From D towards DQG, one inequality at a time: CuCl₄²⁻, (5e, 4o)

The model geometry is planar D4h, with these bond lengths in Å: each Cu–Cl 2.26. H is the Coulomb Hamiltonian of 5 electrons in the 4 natural orbitals of a ²Ag CASSCF/def2-SVP solution, with 47 inner orbitals (12 ag, 3 b₁g, 3 b₂g, 5 b₃g, 9 b₁u, 9 b₂u, 6 b₃u) kept full. This finite model is defined by its integrals in double precision, and its lower bounds say nothing about the continuum.

Orbitals (D2h labels; main atomic weights; outer means beyond the valence shells):
1 (ag): σ(Cu–Cl); Cl 3p 84%, Cu 3d 14%
2 (ag): Cu 3d
3 (ag): σ*(Cu–Cl); Cu 3d 85%, Cl 3p 12%
4 (ag): outer Cu d

The determinant Φ with occupations |2210⟩ and unpaired spins up lies at −3476.2812 hartree. E is H's lowest doublet eigenvalue, in millihartree (mEh) from there, and −E will be called the correlation energy. Starting from the D lower bound, how much does each short violated inequality of type Q or G buy?

Energy bounds are rounded outwards (lower ones down, upper ones up). The gaps and percentages that follow come from the printed numbers.

⟨H⟩ is linear in the one- and two-electron density matrices (the moments), so its minimum under conditions that every state obeys is a lower bound, here certified in interval arithmetic. The minimizing moments are called the optimum. With annihilators a, occupations n = a†a and their total N, ⟨B†B⟩ ≥ 0 for any linear combination B of monomials aa (D), a†a† (Q) or a†a (G). With S_z = S = 1/2, the sum rules are ⟨X(N↑ − 3)⟩ = ⟨X(N↓ − 2)⟩ = ⟨XS₊⟩ = 0 for X = 1 or a†a.

Full CI (20 ²Ag functions) gives a state Ψ with the leading weights |2210⟩ 0.9939, |1121⟩ 0.0033, |2012⟩ 0.0024, |2111⟩ 0.0003 and occupations 1.997, 1.992, 1.003, 0.009. Ψ proves E ≤ −11.8551 and is numerically exact, so a lower bound's gap to that is its own slack. D gives E ≥ −1542.4, a gap of 12910% of the correlation energy, and DQG gives E ≥ −12.0032 (1.2%, in 0.04 s). Each step below finds a few monomials that expose a violation in the last optimum, imposes the condition on all their combinations (a small block of its matrix), and minimizes again. Progress is given as a share of the way from D to DQG. Moments are uncertified, and those of the D optimum include the occupations 2.396, 2.363, 0.104, 0.137.

Step 1. The optimum violates G on orbitals 1 [σ(Cu–Cl)] and 2 [Cu 3d]. For B = a†₁↑a₂↓, B†B = (1−n₁↑)n₂↓ = n₂↓ − n₁↑n₂↓ has the rounded mean 0.000 in Ψ, but −1.784 in that optimum. Then E ≥ −1385.9, up by 156.5, and 10% of the way.

Step 2. The optimum violates G on orbitals 1 [σ(Cu–Cl)] and 3 [σ*(Cu–Cl)]. For B = a†₁↑a₃↓, B†B = (1−n₁↑)n₃↓ = n₃↓ − n₁↑n₃↓ has the rounded mean 0.000 in Ψ, but −1.439 in that optimum. Then E ≥ −908.7, up by 477.2, and 41% of the way.

Step 3. The optimum violates G on orbitals 1 [σ(Cu–Cl)] and 2 [Cu 3d]. For B = a†₂↑a₁↓, B†B = n₁↓(1−n₂↑) = n₁↓ − n₁↓n₂↑ has the mean 0.002 in Ψ, but −1.073 in that optimum. Then E ≥ −845.5, up by 63.2, and 46% of the way.

Step 4. The optimum violates Q on orbitals 1 [σ(Cu–Cl)] and 3 [σ*(Cu–Cl)]. Take B₁ = a†₃↑a†₃↓ and B₂ = a†₁↑a†₁↓.
rounded mean of | Ψ | after step 3
B₁†B₁ = (1−n₃↑)(1−n₃↓) = 1 − n₃↑ − n₃↓ + n₃↑n₃↓ | 0.000 | −0.050
B₂†B₂ = (1−n₁↑)(1−n₁↓) = 1 − n₁↑ − n₁↓ + n₁↑n₁↓ | 0.000 | −0.059
B₁†B₂ = a₃↓a₃↑a†₁↑a†₁↓ = a†₁↑a†₁↓a₃↓a₃↑ | 0.000 | −0.825
The last column's −0.059 for B₂ is already impossible, and the cross term makes it worse. For B = B₁ + B₂, ⟨B†B⟩ = −0.050 − 0.059 − 2×0.825 = −1.759, against 0.000 in Ψ. Then E ≥ −648.3, up by 197.2, and 58% of the way.

Step 5. The optimum violates G on orbitals 1 [σ(Cu–Cl)] and 2 [Cu 3d]. Take B₁ = a†₂↓a₁↓ and B₂ = a†₁↑a₂↑.
rounded mean of | Ψ | after step 4
B₁†B₁ = n₁↓(1−n₂↓) = n₁↓ − n₁↓n₂↓ | 0.003 | 0.076
B₂†B₂ = (1−n₁↑)n₂↑ = n₂↑ − n₁↑n₂↑ | 0.000 | −0.234
B₁†B₂ = a†₁↓a₂↓a†₁↑a₂↑ = a†₁↑a†₁↓a₂↓a₂↑ | 0.000 | −0.824
The last column's −0.234 for B₂ is already impossible, and the cross term makes it worse. For B = B₁ + B₂, ⟨B†B⟩ = 0.076 − 0.234 − 2×0.824 = −1.806, against 0.003 in Ψ. Then E ≥ −632.4, up by 15.9, and 59% of the way.

Step 6. The optimum violates G on orbitals 1 [σ(Cu–Cl)], 2 [Cu 3d] and 3 [σ*(Cu–Cl)]. Take B₁ = a†₁↑a₂↓ and B₂ = a†₃↑a₂↓.
rounded mean of | Ψ | after step 5
B₁†B₁ = (1−n₁↑)n₂↓ = n₂↓ − n₁↑n₂↓ | 0.000 | 0.000
B₂†B₂ = n₂↓(1−n₃↑) = n₂↓ − n₂↓n₃↑ | 0.000 | −0.195
B₁†B₂ = −n₂↓a†₃↑a₁↑ | 0.000 | −0.759
The last column's −0.195 for B₂ is already impossible, and the cross term makes it worse. For B = B₁ + B₂, ⟨B†B⟩ = 0.000 − 0.195 − 2×0.759 = −1.713, against 0.000 in Ψ. Then E ≥ −559.3, up by 73.1, and 64% of the way.

Step 7. The optimum violates G on orbitals 1 [σ(Cu–Cl)] and 3 [σ*(Cu–Cl)]. Take B₁ = a†₁↑a₁↓ and B₂ = a†₁↑a₃↓.
rounded mean of | Ψ | after step 6
B₁†B₁ = (1−n₁↑)n₁↓ = n₁↓ − n₁↑n₁↓ | 0.000 | 0.017
B₂†B₂ = (1−n₁↑)n₃↓ = n₃↓ − n₁↑n₃↓ | 0.000 | 0.000
B₁†B₂ = (1 − n₁↑)a†₁↓a₃↓ | 0.000 | 0.571
In the last column B₂ has a mean square of about zero, which by Cauchy–Schwarz leaves no room for such a cross term. For B = B₁ − B₂, ⟨B†B⟩ = 0.017 + 0.000 − 2×0.571 = −1.125, against 0.000 in Ψ. Then E ≥ −514.5, up by 44.8, and 67% of the way.

Step 8. The optimum violates G on orbitals 1 [σ(Cu–Cl)] and 3 [σ*(Cu–Cl)]. Take B₁ = a†₁↑a₁↓ and B₂ = a†₃↑a₁↓.
rounded mean of | Ψ | after step 7
B₁†B₁ = (1−n₁↑)n₁↓ = n₁↓ − n₁↑n₁↓ | 0.000 | 0.113
B₂†B₂ = n₁↓(1−n₃↑) = n₁↓ − n₁↓n₃↑ | 0.000 | −0.106
B₁†B₂ = −n₁↓a†₃↑a₁↑ | 0.000 | 0.885
The last column's −0.106 for B₂ is already impossible, and the cross term makes it worse. For B = B₁ − B₂, ⟨B†B⟩ = 0.113 − 0.106 − 2×0.885 = −1.763, against 0.000 in Ψ. Then E ≥ −344.3, up by 170.2, and 78% of the way.

Step 9. The optimum violates G on orbitals 1 [σ(Cu–Cl)], 2 [Cu 3d] and 3 [σ*(Cu–Cl)]. Take B₁ = a†₁↓a₂↓ and B₂ = a†₂↑a₃↑.
rounded mean of | Ψ | after step 8
B₁†B₁ = (1−n₁↓)n₂↓ = n₂↓ − n₁↓n₂↓ | 0.002 | 0.004
B₂†B₂ = (1−n₂↑)n₃↑ = n₃↑ − n₂↑n₃↑ | 0.004 | −0.055
B₁†B₂ = a†₂↓a₁↓a†₂↑a₃↑ = −a†₂↑a†₂↓a₃↑a₁↓ | 0.000 | 0.750
The last column's −0.055 for B₂ is already impossible, and the cross term makes it worse. For B = B₁ − B₂, ⟨B†B⟩ = 0.004 − 0.055 − 2×0.750 = −1.551, against 0.006 in Ψ. Then E ≥ −333.6, up by 10.7, and 79% of the way.

Step 10. The optimum violates G on orbitals 2 [Cu 3d], 3 [σ*(Cu–Cl)] and 4 [outer Cu d]. Take B₁ = a†₃↑a₂↑ and B₂ = a†₃↑a₄↑.
rounded mean of | Ψ | after step 9
B₁†B₁ = n₂↑(1−n₃↑) = n₂↑ − n₂↑n₃↑ | 0.000 | −0.005
B₂†B₂ = (1−n₃↑)n₄↑ = n₄↑ − n₃↑n₄↑ | 0.000 | −0.069
B₁†B₂ = (1 − n₃↑)a†₂↑a₄↑ | 0.000 | 0.378
The last column's −0.069 for B₂ is already impossible, and the cross term makes it worse. For B = B₁ − B₂, ⟨B†B⟩ = −0.005 − 0.069 − 2×0.378 = −0.830, against 0.000 in Ψ. Then E ≥ −298.2, up by 35.4, and 81% of the way.

Some later steps, taken in the same way:
step | type | the block's lowest eigenvalue | E ≥ | of the way | gap over −E
15 | G | −0.43 | −151.6 | 91% | 1179%
20 | G | −0.50 | −65.2 | 97% | 450%
30 | G | −0.32 | −47.9 | 98% | 304%
40 | Q | −0.045 | −34.8 | 99% | 194%

At step 10, withdrawing the block of step 1, 2, 3, 4, 5, 6, 7, 8, 9 or 10 would cost under 0.1, under 0.1, 119.2, 73.1, 0.1, 138.6, 206.5, 176.6, 13.3 or 35.4 mEh. After step 40, the whole matrices still have an eigenvalue of −0.025 in Q and −0.069 in G.